A donor in a parabolic dot

The confinement has ω_x = 1, ω_y = 1 and ω_z = 4. In effective atomic units and without spin, H = ½p² + ½x² + ½y² + 8z² − 1/r. Enclose E, the lowest level with L_z = m = 2 and odd parity under z → −z, in the 3D continuum.

Bounds, including intermediate ones, are rounded outwards (lower ones down, upper ones up), and each ε up to which W ≥ 0 is proved is rounded down. Gaps and percentages come from the printed numbers.

Expanded, H = H₀ − 1/r with H₀ = ½p² + ½ρ² + 8z², where ρ² = x² + y². Its transverse frequency is 1. Its spectrum in the sector starts at E₀ = 3·1 + 1.5·4 = 9.

Dropping the harmonic terms leaves the Coulomb level n = 4, so E ≥ −1/32. The tangent ½ρ² ≥ 1.9899 − 1.98/ρ² turns |m| = 2 into 0.2 and n into 2.2, so dropping the well in z, E ≥ 1.8865. Giving 0.0405p² to the attraction puts its level n = 4 at −0.03125/0.081. Then H₀ − 0.0405p² starts at 9·√0.919 ≥ 8.6278. Together, E ≥ 8.2419. From above, the trial function r³ e^(−λr) with nℓ = 4f has ⟨H⟩ = 0.5λ² − 0.25λ + 67.5/λ², and λ = 3.5 gives E ≤ 10.7603.

To prove E ≥ ε, show that H − ε has no negative eigenvalue. For a share t of the kinetic energy, write H − ε = [t(p² + λ²)/2 − 1/r] + W. The bracket is diagonal in the Sturmians, which are Coulomb functions with the common exponent λ and ⟨1/r⟩ = 1. Its entries are tλn − 1, with n = radial nodes + ℓ + 1, so only the first few are negative. If W ≥ 0, then W ≥ WP(PWP)⁻¹PW for any projector P (Aronszajn), and with P on a few Sturmians that leaves a finite matrix. For one function φ, with w = ⟨s, Wφ⟩ on each Sturmian s, the determinant changes sign, so that one negative eigenvalue is lifted, if ⟨φ, Wφ⟩ + Σw²/(tλn − 1) < 0. Sturmians left out of a table have w = 0.

Take t = 0.055, λ = 4 and ε = 8.308. Then H₀ − 0.0275p² starts at 9·√0.945 ≥ 8.7489. That is at least ε + tλ²/2 = 8.748, so W ≥ 0. For the single Sturmian φ with nℓ = 4f,
  Wφ = [15.12/r − 16.308 + ½ρ² + 8z²]φ.
The table has each operator's element between s and φ at λ = 1. By scaling, w is their sum with the weights −16.308/4 = −4.077, 0.5/4³ = 0.0078125 and 8/4³ = 0.125, plus 15.12 for s = φ.
s (nℓ) | overlap | ρ² | z² | w | tλn − 1 | w²/(tλn − 1)
4f | 4 | 60 | 30 | 3.031 | −0.12 | −76.56
5f | −√2 | −45√2 | −45√2/2 | 1.291 | 0.1 | 16.67
6f | 0 | 30 | 15 | 2.109 | 0.32 | 13.90
6h | 0 | −12√5 | 12√5 | 3.144 | 0.32 | 30.89
7f | 0 | −√30 | −√30/2 | −0.3851 | 0.54 | 0.2746
7h | 0 | 2√15 | −2√15 | −0.9077 | 0.54 | 1.526
The last column and ⟨φ, Wφ⟩ = 3.031 add up to −10 < 0. That lifts the bracket's only negative entry, so E ≥ 8.308.

Now P takes all Sturmians with n ≤ N. The upper bound is Rayleigh–Ritz's in the same shells, with its own λ, and both are checked in interval arithmetic.
N | functions | λ | t | lower | upper | gap/binding | seconds, given λ
4 | 1 | 4 | 0.055 | 8.30 | 10.8 | 4.0 | 0.009
5 | 2 | 3 | 0.074 | 8.32 | 10.4 | 3.4 | 0.009
6 | 4 | 4 | 0.0514 | 8.354 | 9.08 | 1.2 | 0.01
8 | 9 | 5 | 0.037 | 8.369 | 8.60 | 0.37 | 0.008
10 | 16 | 5 | 0.0365 | 8.3779 | 8.437 | 0.095 | 0.01
13 | 30 | 5 | 0.03638 | 8.37999 | 8.3898 | 0.016 | 0.02
17 | 56 | 6 | 0.02751 | 8.380161 | 8.38062 | 7.4e-4 | 0.03
23 | 110 | 10 | 0.01137 | 8.380188 | 8.3802547 | 1.1e-4 | 0.08
31 | 210 | 8 | 0.016 | 8.380253099 | 8.380253160 | 9.8e-8 | 0.06
The binding energy obeys 0.619746840 ≤ E₀ − E ≤ 0.619746901, and relative gaps use its lower end. The earlier lower bounds fall short of the best upper one by 1360% (free atom), 1050% (tangent), 22% (shared kinetic energy) and 12% (one-function projection).

Keeping only the lowest angular momenta, at N = 23 and the same λ, with t searched afresh:
max ℓ | its weight in ψ at N = 31 (uncertified) | lower | upper
3 | 0.6644 | 8.07 | 10.3
5 | 0.2555 | 8.307 | 8.93
7 | 0.0641 | 8.368 | 8.54
9 | 0.0131 | 8.3774 | 8.421
11 | 0.0024 | 8.37964 | 8.3892

At N = 23 and λ = 10, a small t leaves more Sturmians with tλn < 1, and a large t makes W ≥ 0 fail sooner:
t | 1/(tλ) | W ≥ 0 is proved up to ε = | lower
0.001 | 100 | 8.9454 | none found
0.003 | 33.3 | 8.8364 | none found
0.006 | 16.7 | 8.6729 | 8.3769
0.01137 | 8.80 | 8.380188 | 8.380188
0.022 | 4.55 | 7.8004 | 7.800

The best Ritz function's moments (uncertified), with the first trial's in brackets, are ⟨1/r⟩ ≈ 0.633 (0.875), ⟨ρ²⟩ ≈ 2.75 (1.22) and ⟨z²⟩ ≈ 0.372 (0.612).

Other levels, bounded the same way:
sector | level | lower | upper | level − E ≥ | ≤
m = 0, even in z | 1 | 1.38993 | 1.39010 | −6.99033 | −6.99015
m = 0, odd in z | 1 | 5.86463 | 5.86464 | −2.51563 | −2.51561
m = 1, even in z | 1 | 3.12029 | 3.12031 | −5.25997 | −5.25994

Varying a factor on the confining frequencies:
factor | E₀ | binding at least | at most
0.3 | 2.7 | 0.34575 | 0.34578
0.7 | 6.3 | 0.52075 | 0.52078
1 | 9 | 0.61974 | 0.61975
1.4 | 12.6 | 0.73079 | 0.73080